A moment hierarchy for spins 1/2 on a fullerene cage of 12 pentagons and 10 hexagons

All 40 sites have spin s = 1/2. H = Σ J Sᵢ·Sⱼ over 60 bonds:
J = 1 on the path 1–2–…–40, 1–9, 1–22, 2–20, 3–8, 4–19, 5–16, 6–14, 7–12, 10–24, 11–26, 13–28, 15–29, 17–31, 18–33, 21–34, 23–40, 25–39, 27–38, 30–37, 32–36, 35–40
It has 1.1×10¹² states and 24 site symmetries. Enclose its ground-state energy E₀.

Bounds are rounded outwards (lower ones down, upper ones up). Gaps and percentages come from the printed bounds.

Luttinger–Tisza. As a matrix, J + diag(μ) ⪰ 0 for μ = 2.33 on {1,3,6,13,15,20,24,26,31,33,36,39}, 1.89 on {2,14,25,32} and 2.68 on {4,5,7…12,16,17,18,19,21,22,23,27,28,29,30,34,35,37,38,40}. Then H + ½Σ μSᵢ² is a sum of squares, and E₀ ≥ −½Σ μ s(s+1) = −½(12×2.33×0.75 + 4×1.89×0.75 + 24×2.68×0.75) ≥ −37.440. With s² instead, unentangled states have ⟨H⟩ ≥ −12.480.

Or split H into solvable pieces and their symmetry images, and add up the minima. S(A) sums the spins on the sites A:
  0.5 S₁·S(2,9,22) ≥ −0.5×(1/2)×(3/2 + 1) = −0.625 [12 images]
  0.5 S₂·S(1,3,20) ≥ −0.5×(1/2)×(3/2 + 1) = −0.625; likewise S₁₄·S(6,13,15), S₂₅·S(24,26,39) and S₃₂·S(31,33,36)
  0.5 S₄·S(3,5,19) ≥ −0.5×(1/2)×(3/2 + 1) = −0.625 [24 images]
Pairs in several pieces get their full J: 2×0.5 = 1 on 1–2, 1–9, 4–5, 4–19 (and pairs equivalent by symmetry). So E₀ ≥ −12×0.625 − 4×0.625 − 24×0.625 = −25. Luttinger–Tisza's optimum would make 0.5 S₄·S(3,5,19) ≈ −1.00, below its minimum.

Singlets on 1–22, 2–20, 3–4, 5–16, 6–14, 7–12, 8–9, 10–24, 11–26, 13–28, 15–29, 17–31, 18–19, 21–34, 23–40, 25–39, 27–38, 30–37, 32–33, 35–36 give E₀ ≤ −20×0.75 = −15.

Matrix-product states of spin 0 keeping 10, 30, 100 and 300 multiplets (81 s) certify E₀ ≤ −19.148, −19.686, −19.948 and −20.025. From below, minimize ⟨H⟩ over moments that obey ⟨O†O⟩ ≥ 0 for O in a growing span of operators, and two commutator conditions that any ground state meets. Quadratics are Sᵢ·Sⱼ, Sᵢ×Sⱼ and the symmetric traceless tensors SᵢᵃSⱼᵇ. Gaps are relative to the best trial energy, −20.025:
  the identity and the 40 spins, which is Luttinger–Tisza with the best μ (41 moments, <0.1 s): E₀ ≥ −37.345, gap 86%
  + quadratics on the 60 bonds (283 moments, 0.3 s): E₀ ≥ −22.693, gap 13%
  + quadratics on 180 pairs within distance 2 (1874 moments, 11 s): E₀ ≥ −22.038, gap 10%
  + ⟨[H, Sᵢ·Sⱼ×Sₖ]⟩ = 0 on connected sites (1874 moments, 9 s): E₀ ≥ −22.036, gap 10%
  + ⟨[O†, [H, O]]⟩ ≥ 0 on bonds (1874 moments, 11 s): E₀ ≥ −21.602, gap 7.9%
So −0.5401 ≤ E₀/40 ≤ −0.5006. Entanglement gains at least −12.48 + 20.025 = 7.545, and the enclosure's width, 1.577, is 21% of that.

The quadratics gain 15.307 in reaching −22.038. That bound falls to −22.243 (1% of the gain lost) without Sᵢ·Sⱼ, falls to −22.911 (6% of the gain lost) without Sᵢ×Sⱼ and falls to −22.051 (under 1% of the gain lost) without the tensors.

Uncertified mean ⟨Sᵢ·Sⱼ⟩ in the last relaxation (trial state in brackets), for 180 of the 780 pairs:
  distance 1: −0.333 (−0.288) on 12 pairs like 1–2, −0.365 (−0.347) on 24 pairs like 1–9, −0.414 (−0.435) on 12 pairs like 4–5, −0.323 (−0.250) on 12 pairs like 4–19
  distance 2: 0.033 (0.030) on 12 pairs like 1–3, 0.083 (0.064) on 24 pairs like 1–8, 0.176 (0.166) on 24 pairs like 1–10
  distance 3: −0.001 (−0.019) on 24 pairs like 1–4
  distance 4: −0.007 (0.0002) on 24 pairs like 1–5
  distance 5: −0.068 (−0.022) on 12 pairs like 1–13
The pieces' gap of 25% arises as the trial state's unrounded correlations give 0.5 S₁·S(2,9,22) ≈ −0.49 against −0.625, 0.5 S₂·S(1,3,20) ≈ −0.43 against −0.625 and 0.5 S₄·S(3,5,19) ≈ −0.52 against −0.625.

With ⟨H⟩ at most the trial energy, quadratics and commutators certify that in any ground state ⟨Sᵢ·Sⱼ⟩, averaged over the 12 pairs like 4–19, is in [−0.542, −0.001], out of [−0.75, 0.25]. Likewise S(S+1) ≤ 34.5, so the total spin is at most 5.